A ground-state mean from energy bounds: a compass model in a field on two triangles that share a side

Each site has a spin ½ with Pauli matrices X, Y, Z, and a string is a product of these. Enclose ⟨O⟩ in any ground state, for
  (a) H = −Z₁Z₂ − X₁X₃ − 3Y₂Y₃ − X₂X₄ − Z₃Z₄ − X₁ − X₂ − X₃ − X₄
    O = X₁ + X₂ + X₃ + X₄
  (b) H = −Y₁Y₂ − Z₁Z₃ − 4X₂X₃ − Z₂Z₄ − Y₃Y₄ − Z₁ − Z₂ − Z₃ − Z₄
    O = Z₄
  (c) H = −2Z₁Z₂ − 2Y₁Y₃ − 4X₂X₃ − 3Y₂Y₄ − 3Z₃Z₄ − 2Y₁ − Y₂ − Y₃ − 2Y₄
    O = Z₁Z₂ + Z₃Z₄

Bounds are rounded outwards (lower ones down, upper ones up). Percentages come from the rounded numbers as printed.

(a) For an upper bound, start from the state with X₁ = X₂ = X₃ = X₄ = 1. With c = cos θ and s = sin θ, U = exp(iθG/2) has U†PU = cP + i·sPG if P anticommutes with G. Apply U in turn for
  G = Z₂Y₃, c₁ = 4/5, s₁ = −3/5
  G = Y₃Z₄, c₂ = 40/41, s₂ = 9/41
  G = Z₁Y₂, c₃ = 40/41, s₃ = 9/41
Only products of the fixed strings have nonzero means in the starting state, so ⟨Z₁Z₂⟩ = c₁s₃ = 36/205, ⟨X₁X₃⟩ = ⟨X₂X₄⟩ = c₁c₂c₃ = 1280/1681, ⟨Y₂Y₃⟩ = −s₁ = 3/5, ⟨Z₃Z₄⟩ = c₁s₂ = 36/205, ⟨X₁⟩ = c₃ = 40/41, ⟨X₂⟩ = c₁c₃ = 32/41, ⟨X₃⟩ = c₁c₂ = 32/41, ⟨X₄⟩ = c₂ = 40/41. This gives ⟨H⟩ = −36/205 − 1280/1681 − 3·(3/5) − 1280/1681 − 36/205 − 40/41 − 32/41 − 32/41 − 40/41 ≤ −7.1863.

If K = H + λO has ⟨K⟩ ≥ L in every state, then in a ground state λ⟨O⟩ is at least L minus the trial energy.

For λ = 1/2, K = −Z₁Z₂ − X₁X₃ − 3Y₂Y₃ − X₂X₄ − Z₃Z₄ − (1/2)X₁ − (1/2)X₂ − (1/2)X₃ − (1/2)X₄. On any set of mutually anticommuting strings P, Σ⟨P⟩² ≤ 1, because the operator Σ⟨P⟩P has the mean Σ⟨P⟩² and squares to that same number. These inequalities can be added with weights. The weighted sets
  2 × {Z₁Z₂, X₁}
  6 × {Z₁Z₂, X₁X₃, Y₂Y₃}
  3 × {Z₁Z₂, Y₂Y₃, X₂}
  6 × {Y₂Y₃, X₂X₄, Z₃Z₄}
  3 × {Y₂Y₃, Z₃Z₄, X₃}
  2 × {Z₃Z₄, X₄}
add up to 11⟨Z₁Z₂⟩² + 6⟨X₁X₃⟩² + 18⟨Y₂Y₃⟩² + 6⟨X₂X₄⟩² + 11⟨Z₃Z₄⟩² + 2⟨X₁⟩² + 3⟨X₂⟩² + 3⟨X₃⟩² + 2⟨X₄⟩² ≤ 22. By Cauchy–Schwarz, with each squared coupling divided by its coefficient in that sum,
  ⟨K⟩² ≤ 22·(1/11 + 1/6 + 9/18 + 1/6 + 1/11 + (1/4)/2 + (1/4)/3 + (1/4)/3 + (1/4)/2) = 63/2,
so ⟨O⟩ ≥ (−√(63/2) + 7.1863)/(1/2) ≥ 3.147.

For λ = −1, K = −Z₁Z₂ − X₁X₃ − 3Y₂Y₃ − X₂X₄ − Z₃Z₄ − 2X₁ − 2X₂ − 2X₃ − 2X₄. The weighted sets
  2 × {Z₁Z₂, X₁}
  1 × {Z₁Z₂, X₁X₃, Y₂Y₃}
  2 × {Z₁Z₂, Y₂Y₃, X₂}
  1 × {Y₂Y₃, X₂X₄, Z₃Z₄}
  2 × {Y₂Y₃, Z₃Z₄, X₃}
  2 × {Z₃Z₄, X₄}
add up to 5⟨Z₁Z₂⟩² + ⟨X₁X₃⟩² + 6⟨Y₂Y₃⟩² + ⟨X₂X₄⟩² + 5⟨Z₃Z₄⟩² + 2⟨X₁⟩² + 2⟨X₂⟩² + 2⟨X₃⟩² + 2⟨X₄⟩² ≤ 10. By Cauchy–Schwarz,
  ⟨K⟩² ≤ 10·(1/5 + 1 + 9/6 + 1 + 1/5 + 4/2 + 4/2 + 4/2 + 4/2) = 119,
so ⟨O⟩ ≤ (√119 − 7.1863) ≤ 3.723.

Hence 3.147 ≤ ⟨O⟩ ≤ 3.723, which is 7.2% of [−4, 4]. Numerically (uncertified) ⟨O⟩ ≈ 3.531.

(b) For an upper bound, start from the state with Z₁ = Z₂ = Z₃ = Z₄ = 1. Apply U in turn for
  G = X₂Y₃, c₁ = 21/29, s₁ = −20/29
  G = X₃Y₄, c₂ = 40/41, s₂ = 9/41
  G = Y₁X₂, c₃ = 40/41, s₃ = 9/41
Then ⟨Y₁Y₂⟩ = c₁s₃ = 189/1189, ⟨Z₁Z₃⟩ = ⟨Z₂Z₄⟩ = c₁c₂c₃ = 33600/48749, ⟨X₂X₃⟩ = −s₁ = 20/29, ⟨Y₃Y₄⟩ = c₁s₂ = 189/1189, ⟨Z₁⟩ = c₃ = 40/41, ⟨Z₂⟩ = c₁c₃ = 840/1189, ⟨Z₃⟩ = c₁c₂ = 840/1189, ⟨Z₄⟩ = c₂ = 40/41. This gives ⟨H⟩ = −189/1189 − 33600/48749 − 4·(20/29) − 33600/48749 − 189/1189 − 40/41 − 840/1189 − 840/1189 − 40/41 ≤ −7.8191.

For λ = 1, K = −Y₁Y₂ − Z₁Z₃ − 4X₂X₃ − Z₂Z₄ − Y₃Y₄ − Z₁ − Z₂ − Z₃. The weighted sets
  2 × {Y₁Y₂, Z₁}
  3 × {Y₁Y₂, X₂X₃, Z₂}
  2 × {Y₁Y₂, Z₁Z₃, X₂X₃}
  3 × {X₂X₃, Z₂Z₄, Y₃Y₄}
  3 × {X₂X₃, Y₃Y₄, Z₃}
  1 × {Z₁Z₃, X₂X₃, Y₃Y₄}
add up to 7⟨Y₁Y₂⟩² + 3⟨Z₁Z₃⟩² + 12⟨X₂X₃⟩² + 3⟨Z₂Z₄⟩² + 7⟨Y₃Y₄⟩² + 2⟨Z₁⟩² + 3⟨Z₂⟩² + 3⟨Z₃⟩² ≤ 14. By Cauchy–Schwarz,
  ⟨K⟩² ≤ 14·(1/7 + 1/3 + 16/12 + 1/3 + 1/7 + 1/2 + 1/3 + 1/3) = 145/3,
so ⟨O⟩ ≥ (−√(145/3) + 7.8191) ≥ 0.866.

From above we keep the trivial ⟨O⟩ ≤ 1.

Hence 0.866 ≤ ⟨O⟩ ≤ 1.000, which is 6.7% of [−1, 1]. Numerically ⟨O⟩ ≈ 0.980.

(c) For an upper bound, start from the state with Y₁ = Y₂ = Y₃ = Y₄ = 1. Apply U in turn for
  G = Z₂X₃Y₄, c₁ = 15/17, s₁ = 8/17
  G = Z₃X₄, c₂ = 24/25, s₂ = −7/25
  G = X₁Z₂, c₃ = 40/41, s₃ = −9/41
Then ⟨Z₁Z₂⟩ = −s₃ = 9/41, ⟨Y₁Y₃⟩ = ⟨Y₂Y₄⟩ = c₁c₂c₃ = 576/697, ⟨X₂X₃⟩ = s₁c₂c₃ = 1536/3485, ⟨Z₃Z₄⟩ = −s₂ = 7/25, ⟨Y₁⟩ = c₃ = 40/41, ⟨Y₂⟩ = c₁c₃ = 600/697, ⟨Y₃⟩ = c₁c₂ = 72/85, ⟨Y₄⟩ = c₂ = 24/25. This gives ⟨H⟩ = −2·(9/41) − 2·(576/697) − 4·(1536/3485) − 3·(576/697) − 3·(7/25) − 2·(40/41) − 600/697 − 72/85 − 2·(24/25) ≤ −12.7531.

For λ = 3/2, K = −(1/2)Z₁Z₂ − 2Y₁Y₃ − 4X₂X₃ − 3Y₂Y₄ − (3/2)Z₃Z₄ − 2Y₁ − Y₂ − Y₃ − 2Y₄. The weighted sets
  5 × {Z₁Z₂, Y₁}
  3 × {Z₁Z₂, X₂X₃, Y₂}
  3 × {X₂X₃, Z₃Z₄, Y₃}
  6 × {Y₁Y₃, X₂X₃, Z₃Z₄}
  5 × {Z₃Z₄, Y₄}
  9 × {X₂X₃, Y₂Y₄, Z₃Z₄}
add up to 8⟨Z₁Z₂⟩² + 6⟨Y₁Y₃⟩² + 21⟨X₂X₃⟩² + 9⟨Y₂Y₄⟩² + 23⟨Z₃Z₄⟩² + 5⟨Y₁⟩² + 3⟨Y₂⟩² + 3⟨Y₃⟩² + 5⟨Y₄⟩² ≤ 31. By Cauchy–Schwarz,
  ⟨K⟩² ≤ 31·((1/4)/8 + 4/6 + 16/21 + 9/9 + (9/4)/23 + 4/5 + 1/3 + 1/3 + 4/5) = 11557513/77280,
so ⟨O⟩ ≥ (−√(11557513/77280) + 12.7531)/(3/2) ≥ 0.349.

For λ = −2, K = −4Z₁Z₂ − 2Y₁Y₃ − 4X₂X₃ − 3Y₂Y₄ − 5Z₃Z₄ − 2Y₁ − Y₂ − Y₃ − 2Y₄. The weighted sets
  2 × {Z₁Z₂, Y₁}
  1 × {Z₁Z₂, X₂X₃, Y₂}
  2 × {Z₁Z₂, Y₁Y₃, X₂X₃}
  1 × {X₂X₃, Z₃Z₄, Y₃}
  2 × {Z₃Z₄, Y₄}
  3 × {X₂X₃, Y₂Y₄, Z₃Z₄}
add up to 5⟨Z₁Z₂⟩² + 2⟨Y₁Y₃⟩² + 7⟨X₂X₃⟩² + 3⟨Y₂Y₄⟩² + 6⟨Z₃Z₄⟩² + 2⟨Y₁⟩² + ⟨Y₂⟩² + ⟨Y₃⟩² + 2⟨Y₄⟩² ≤ 11. By Cauchy–Schwarz,
  ⟨K⟩² ≤ 11·(16/5 + 4/2 + 16/7 + 9/3 + 25/6 + 4/2 + 1 + 1 + 4/2) = 47707/210,
so ⟨O⟩ ≤ (√(47707/210) − 12.7531)/2 ≤ 1.160.

Hence 0.349 ≤ ⟨O⟩ ≤ 1.160, which is 20% of [−2, 2]. Numerically ⟨O⟩ ≈ 0.564.